Proving Temple's hypothesis for ¹A₁, ³B₂ and ¹B₂ in He₂H³⁺ (isosceles triangle with apex angle 90°, R = 2.5 bohr)

Two electrons move in the continuum around fixed nuclei: He(1) and He(2) are each a distance R from H, at an angle of 90°, where R = 2.5. In atomic units Ĥ = h₁ + h₂ + 1/r₁₂, with h = −∇²/2 − 2/r_He(1) − 1/r_H − 2/r_He(2). Energies omit the nuclear repulsion, 2·2/2.5 + 4/3.536 ≈ 2.731. The point group is C2v, with He(1) at (0, 1.77, −0.35), H at (0, 0, 1.41) and He(2) at (0, −1.77, −0.35). In each of the sectors ¹A₁ (totally symmetric), ³B₂ (transforming like y) and ¹B₂, the levels are E₀ ≤ E₁ ≤ …, with each multiplet counted once. How much repulsion must a bound on E₁ keep for Temple's inequality to bound E₀?

Bounds are rounded outwards (lower ones and ρ down, upper ones up). Gaps and widths come from the printed numbers, and the gaps are rounded up.

For a normalized ψ of K symmetrized correlated Gaussians, λ = ⟨Ĥ⟩ is an upper bound and r = (Ĥ − λ)ψ is the residual. If λ < ρ ≤ E₁, then (Ĥ − E₀)(Ĥ − ρ) ≥ 0, which gives Temple's E₀ ≥ λ − ‖r‖²/(ρ − λ). Even with half its kinetic energy, h is certified to stay above −6. So with T the electrons' kinetic energy and any s > 0, Ĥ + c ≥ (T + s)/2 for c = 12 + s/2. Dividing the product by Ĥ + c discounts the residual's short wavelengths, and gives the weighted bound E₀ ≥ λ − μ(ρ + c)/(ρ − λ) for a certified μ ≥ 2⟨r|(T + s)⁻¹|r⟩. Both norms are rounded up far enough to cover the rounding of λ.

The states of h below −0.79 are counted by the eigenvalues above 1 of its Birman–Schwinger kernel. Expanding that in 1518 Sturmians, with a bound on the rest, shows that eigenvalue number 18 is at most 0.978, so there are only 17: 8×a₁ + 4×b₂ + 4×b₁ + a₂. Gaussian orbitals |i⟩ approximate those, and 3×b₂ + a₂ + 3×a₁ + b₁ more, marked °, allow for correlation. Bounds on their residuals prove h ≥ Σ eᵢ|i⟩⟨i| − 0.79(1 − P), where P projects on all 25. These are the main ones used below, with their radius about the centre of charge, their mean inverse distance from each kind of centre (which shows where they sit) and their e:

orbital | √⟨r²⟩ | ⟨1/r_He(1)⟩ | ⟨1/r_H⟩ | e
1a₁ | 1.89 | 1.10 | 0.43 | −3.0068
1b₂ | 1.95 | 1.16 | 0.41 | −2.9569
2a₁ | 1.77 | 0.51 | 1.10 | −2.0245
3a₁ | 2.15 | 0.51 | 0.44 | −1.5434
2b₂ | 2.6 | 0.45 | 0.49 | −1.3217
4a₁ | 3.2 | 0.39 | 0.34 | −1.2434
3b₂ | 3.6 | 0.41 | 0.28 | −1.1446
4b₂ | 3.0 | 0.47 | 0.35 | −0.9764
6a₁ | 3.9 | 0.30 | 0.41 | −0.9583
9a₁° | 3.2 | 0.59 | 0.47 | −0.6288
6b₂° | 3.4 | 0.58 | 0.35 | −0.5490
7b₂° | 2.9 | 0.96 | 0.35 | −0.4045

Without repulsion a configuration has its bare energy, the sum of its e. A state with an electron outside P is only known to lie above −3.0068 − 0.79 = −3.7968, a ceiling on every bound from these orbitals. Bazley's projection restores part of the repulsion: by Cauchy–Schwarz, 1/r₁₂ is at least the operator that is (Q r₁₂ Q)⁻¹ on a set Q of configurations and 0 elsewhere, so that replacement lowers every level. A bound is set either by an eigenvalue of the matrix inside Q or by something left outside. Q starts from the lowest two configurations. Each later step adds the lowest one outside if that holds the bound down, and otherwise the one that gains most at that step. The first few give a certificate: with their bare energies D on a diagonal and a rounded matrix M ≥ Q r₁₂ Q, completing squares in D + M⁻¹ − x leaves as many negative ones as there are eigenvalues below x. That is done with the exact M⁻¹ and shown rounded, without terms under 0.0005, and rounding M and x can leave it a little below the table's row for the same configurations. The conclusions use each table's last row, and not these short certificates. Each table also shows how far below λ the two bounds on E₀ fall with that ρ, rounded up.

¹A₁ has 11·12/2 (a₁⊗a₁) + 7·8/2 (b₂⊗b₂) + 5·6/2 (b₁⊗b₁) + 2·3/2 (a₂⊗a₂) = 112 configurations. With K = 256 (51 s), λ = −5.66898210, ‖r‖² = 0.0642, s = 2, c = 13 and μ = 6.53×10⁻⁷.

added to Q | its bare energy | ρ set by | ρ | ρ − λ | Temple gap | weighted gap
nothing |  | (1b₂)² | −5.914 | −0.24501790 | no bound | no bound
(1a₁)² | −3.0068 − 3.0068 = −6.0136 | Q's matrix | −5.579 | 0.08998210 | 0.714 | 0.00005386
(1b₂)² | −2.9569 − 2.9569 = −5.9138 | Q's matrix | −5.070 | 0.59898210 | 0.108 | 0.00000865
1b₂ 3b₂ | −2.9569 − 1.1446 = −4.1015 | Q's matrix | −5.064 | 0.60498210 | 0.107 | 0.00000857
1a₁ 4a₁ | −3.0068 − 1.2434 = −4.2502 | Q's matrix | −5.057 | 0.61198210 | 0.105 | 0.00000848
1b₂ 7b₂° | −2.9569 − 0.4045 = −3.3614 | Q's matrix | −5.051 | 0.61798210 | 0.104 | 0.00000840
1a₁ 9a₁° | −3.0068 − 0.6288 = −3.6356 | Q's matrix | −5.045 | 0.62398210 | 0.103 | 0.00000833
all 112 |  | Q's matrix | −4.986 | 0.68298210 | 0.0940 | 0.00000767

In this order it takes one configuration to lift ρ above λ. For the first three, with x = −5.07:

rows of M | rows of M⁻¹, to four decimals | diagonal of D + M⁻¹ − x
2.30  −1.19  0.06 | 0.5911  0.3029  0.0168 | −0.3525
−1.19  2.34  −0.32 | 0.3029  0.5877  0.0465 | −0.2561
0.06  −0.32  3.65 | 0.0168  0.0465  0.2778 | 1.2463

The quadratic form is about 1.246(v₃ + 0.014v₁ + 0.037v₂)² − 0.353(v₁ − 0.857v₂)² + 0.0012v₂². Outside Q nothing is below 1a₁ 2a₁ at −5.0313, so E₁ ≥ −5.07, against the table's −5.064.

³B₂ has 11·7 (a₁⊗b₂) + 5·2 (b₁⊗a₂) = 87 configurations. With K = 128 (14 s), λ = −5.6656111, ‖r‖² = 0.0885, s = 2, c = 13 and μ = 1.51×10⁻⁶.

added to Q | its bare energy | ρ set by | ρ | ρ − λ | Temple gap | weighted gap
nothing |  | 1b₂ 2a₁ | −4.982 | 0.6836111 | 0.130 | 0.0000178
1a₁ 1b₂ | −3.0068 − 2.9569 = −5.9637 | 1b₂ 2a₁ | −4.982 | 0.6836111 | 0.130 | 0.0000178
1b₂ 2a₁ | −2.9569 − 2.0245 = −4.9814 | Q's matrix | −4.602 | 1.0636111 | 0.0833 | 0.0000120
2a₁ 3b₂ | −2.0245 − 1.1446 = −3.1691 | Q's matrix | −4.599 | 1.0666111 | 0.0830 | 0.0000119
2a₁ 6b₂° | −2.0245 − 0.5490 = −2.5735 | Q's matrix | −4.597 | 1.0686111 | 0.0829 | 0.0000119
1a₁ 2b₂ | −3.0068 − 1.3217 = −4.3285 | Q's matrix | −4.594 | 1.0716111 | 0.0826 | 0.0000119
1b₂ 6a₁ | −2.9569 − 0.9583 = −3.9152 | Q's matrix | −4.592 | 1.0736111 | 0.0825 | 0.0000119
all 87 |  | Q's matrix | −4.580 | 1.0856111 | 0.0816 | 0.0000118

Dropping the repulsion already gives ρ > λ. For the first three, with x = −4.602:

rows of M | rows of M⁻¹, to four decimals | diagonal of D + M⁻¹ − x
3.52  −0.29  −0.01 | 0.2867  0.0314  0.0032 | −1.0750
−0.29  2.68  −0.31 | 0.0314  0.3800  0.0297 | 0.0006
−0.01  −0.31  3.98 | 0.0032  0.0297  0.2536 | 1.6865

The quadratic form is about 1.686(v₃ + 0.002v₁ + 0.018v₂)² − 1.075(v₁ − 0.029v₂)² + 0.0010v₂². Outside Q nothing is below 1b₂ 3a₁ at −4.5003, so E₁ ≥ −4.602, against the table's −4.599.

¹B₂ has 11·7 (a₁⊗b₂) + 5·2 (b₁⊗a₂) = 87 configurations. With K = 256 (48 s), λ = −4.9224557, ‖r‖² = 0.0626, s = 2, c = 13 and μ = 2.60×10⁻⁶.

added to Q | its bare energy | ρ set by | ρ | ρ − λ | Temple gap | weighted gap
nothing |  | 1b₂ 2a₁ | −4.982 | −0.0595443 | no bound | no bound
1a₁ 1b₂ | −3.0068 − 2.9569 = −5.9637 | 1b₂ 2a₁ | −4.982 | −0.0595443 | no bound | no bound
1b₂ 2a₁ | −2.9569 − 2.0245 = −4.9814 | Q's matrix | −4.553 | 0.3694557 | 0.170 | 0.0000595
1a₁ 2b₂ | −3.0068 − 1.3217 = −4.3285 | Q's matrix | −4.547 | 0.3754557 | 0.167 | 0.0000586
1a₁ 4b₂ | −3.0068 − 0.9764 = −3.9832 | Q's matrix | −4.543 | 0.3794557 | 0.165 | 0.0000580
1b₂ 6a₁ | −2.9569 − 0.9583 = −3.9152 | Q's matrix | −4.539 | 0.3834557 | 0.164 | 0.0000574
1a₁ 7b₂° | −3.0068 − 0.4045 = −3.4113 | Q's matrix | −4.536 | 0.3864557 | 0.162 | 0.0000570
all 87 |  | Q's matrix | −4.515 | 0.4074557 | 0.154 | 0.0000542

In this order it takes two configurations to lift ρ above λ. For the first three, with x = −4.548:

rows of M | rows of M⁻¹, to four decimals | diagonal of D + M⁻¹ − x
1.125  −0.277  −0.068 | 0.9177  0.1077  0.0371 | −0.4980
−0.277  2.517  −0.456 | 0.1077  0.4212  0.0663 | −0.0122
−0.068  −0.456  3.005 | 0.0371  0.0663  0.3437 | 0.5632

The quadratic form is about 0.563(v₃ + 0.066v₁ + 0.118v₂)² − 0.500(v₁ − 0.206v₂)² + 0.0013v₂². Outside Q nothing is below 1b₂ 3a₁ at −4.5003, so E₁ ≥ −4.548, against the table's −4.547.

Below, E₀ is enclosed by λ and the smallest gap. Separate Ritz calculations bound E₁ from above. The width of E₀'s enclosure is given relative to the ionization energy (the ion's ground energy, from a separate trial function, less this level's upper bound: −3.006 + 5.668 = 2.662 for ¹A₁, −3.006 + 5.665 = 2.659 for ³B₂, −3.006 + 4.922 = 1.916 for ¹B₂).

sector | leading configurations of E₀ → E₁ (uncertified) | E₀ | width | E₁ | E₁ − E₀
¹A₁ | (1a₁)² (56%) → (1b₂)² (45%) | [−5.66898977, −5.66898210] | 0.00029% | [−4.986, −4.910] | [0.682, 0.759]
³B₂ | 1a₁ 1b₂ (over 99%) → 1b₂ 2a₁ (98%) | [−5.6656229, −5.6656111] | 0.00044% | [−4.58, −4.570] | [1.085, 1.096]
¹B₂ | 1a₁ 1b₂ (83%) → 1b₂ 2a₁ (79%) | [−4.9225099, −4.9224557] | 0.0028% | [−4.515, −4.475] | [0.407, 0.448]

The second Ritz value of ψ's Gaussians, −4.566 in ³B₂, is above E₁ and would be a false ρ. The lowest triplet is ³B₂, as the same methods give ³A₁ ≥ −4.6260, ³B₁ ≥ −4.1538 and ³A₂ ≥ −4.1084.